Weighted clusters for the spin-3/2 Heisenberg model on the kagome lattice

Spins 3/2 sit on the infinite kagome lattice (3.6.3.6). Its 2D cell has three sites (A1 to A3), and A2(0,1) is A2 shifted by (0,1) cells. Each cell's six bonds are equivalent, with J = 1: A1–A2, A1–A2(0,1), A1–A3, A1–A3(−1,1), A2–A3, A2–A3(−1,0).
H = Σ J Sᵢ·Sⱼ counts each bond once, with ħ = 1. Bound the ground-state energy per site, e.

Bounds are rounded outwards (lower ones down, upper ones up), and a tiny safety margin can shift even round values. Gaps and percentages come from the printed numbers.

Let c be the mean of ⟨S·S⟩ over the bonds. Then e = 2c. Adding angular momenta shows 3c ≥ −21/4 on a triangle (A1, A2, A3). Multiplying by 2/3 gives e ≥ −3.5000.

Any state bounds e from above. These repeat a unit along the given cell vectors, perhaps with commuting or disjoint gates on top, so that interval arithmetic can evaluate them on the infinite lattice.
optimized unit | repeated by | e ≤
three unentangled spins | (1,0) (0,1) | −2.25 + 10⁻⁶
three spins with 6 commuting gates exp(−iθSᶻSᶻ), one a bond, in local axes | (1,0) (0,1) | −2.6363
one 8-site and one 7-site cluster | (2,−3) (1,1) | −2.6043
one 8-site and one 7-site cluster joined by five 2-site gates | (2,−3) (1,1) | −2.6936

For Anderson's cluster bound, spread one cell's total coupling, 6 for c, over the matching terms in a cluster, to make an operator W. Averaged over its symmetry copies, ⟨W⟩ = 3e in the ground state, so e ≥ λ/3 for its lowest eigenvalue λ. The weights can be tuned, and other terms added with weights that cancel over equivalent places, since neither changes that average. These are five of 17 clusters tried with tuned weights, each the best trade-off of bound and simplicity in its size range, except IV, picked as a weaker contrast:
I, A1 with three of its four neighbours: A1, A2, A3, A2(0,1)
II, A1 with its four neighbours: A1, A2, A3, A2(0,1), A3(−1,1)
III, A1 with its four neighbours and one further site: A1, A2, A3, A2(0,1), A3(−1,1), A2(−1,1)
IV, a hexagon: A1, A3, A2(1,0), A1(1,0), A3(0,1), A2(0,1)
V, a triangle with four of its six neighbours: A1, A2, A3, A1(1,−1), A3(−1,1), A2(1,0), A2(0,1)

The table has certified lower bounds on e, with the number of free weights in brackets. The gap is from a row's best bound to the best trial state's energy, relative to that energy's magnitude, 2.6936.
cluster | sites | bonds | equal weights | tuned weights | added pair terms | added four-site terms | gap | seconds
I | 4 | 4 | −4.0001 | −3.4904 (3) | −3.3571 (6) | none free | 25% | 0.1
II | 5 | 6 | −3.3334 | −3.1364 (1) | −3.0930 (2) | none free | 15% | 0.1
III | 6 | 7 | −3.6253 | −3.1364 (6) | −3.0878 (20) | −3.0865 (35) | 15% | 2
IV | 6 | 6 | −5.7977 | none free | none free | none free | 115% | <0.1
V | 7 | 9 | −3.2485 | −3.0877 (4) | −3.0455 (12) | not run | 13% | 3
On V, tuned weights close 29% of the gap from −3.2485 and added pair terms 7.6%. The 5 sites of II beat the 6 of IV by 2.7047.

Number the sites of V from 1 to 7. Each row's terms share its weight evenly.
for | terms | equal weight | mean in a ground state of that W | tuned weight
c | 1–2, 2–3 | 4/3 | −2.030 | 1.84
c | 1–3 | 2/3 | −0.452 | 1.08
c | 1–5, 3–4 | 4/3 | −1.151 | 1.13
c | 1–7, 3–6 | 4/3 | −1.151 | 1.13
c | 4–6, 5–7 | 4/3 | −2.750 | 0.82
Equal weights let c be −2.750 on 4–6 but −0.452 on the equivalent 1–3. Tuning gives these two terms the weights 0.41 and 1.1, and both means become −1.544 in a mixture of the tuned W's lowest states. For total Sᶻ = 1/2, 3/2, 5/2, 7/2, 9/2, W's lowest levels are −9.2642, −9.2642, −9.2295, −8.7994, −8.2544, and no other sector goes below the least of them. With these rounded weights, interval Cholesky factorization proves W ≥ −9.2643, so e ≥ −3.0881. The table's −3.0877 comes from a separate certificate, with the weights tuned to seven decimals.

That optimum still tells apart operators that the lattice makes equivalent. Added terms equalize the set below, the best of up to four tried, using four of the eight further free weights.
added terms | mean beforehand | weight
(S·S)² on 1–2, 2–3 | 4.275 | −0.091
(S·S)² on 1–3 | 5.038 | 0.066
(S·S)² on 1–5, 3–4 | 4.785 | 0.046
(S·S)² on 1–7, 3–6 | 4.785 | 0.045
(S·S)² on 4–6, 5–7 | 3.341 | −0.066
The five earlier weights are now 1.728, 1.258, 1.208, 1.208, 0.598. With this rounding, W ≥ −9.1408, so e ≥ −3.0470, a gain of 0.0411. The table's −3.0455 comes from a separate certificate, with all twelve free weights tuned to seven decimals.

The best lower bound is the table's entry for V with added pair terms, whose certificate isn't printed. So −3.0455 ≤ e ≤ −2.6936, which is 0.4436 to 0.7955 below the unentangled state's −2.25. Diagonalizing 9 sites with periods (1,1) (1,−2) gives an uncertified −2.9310.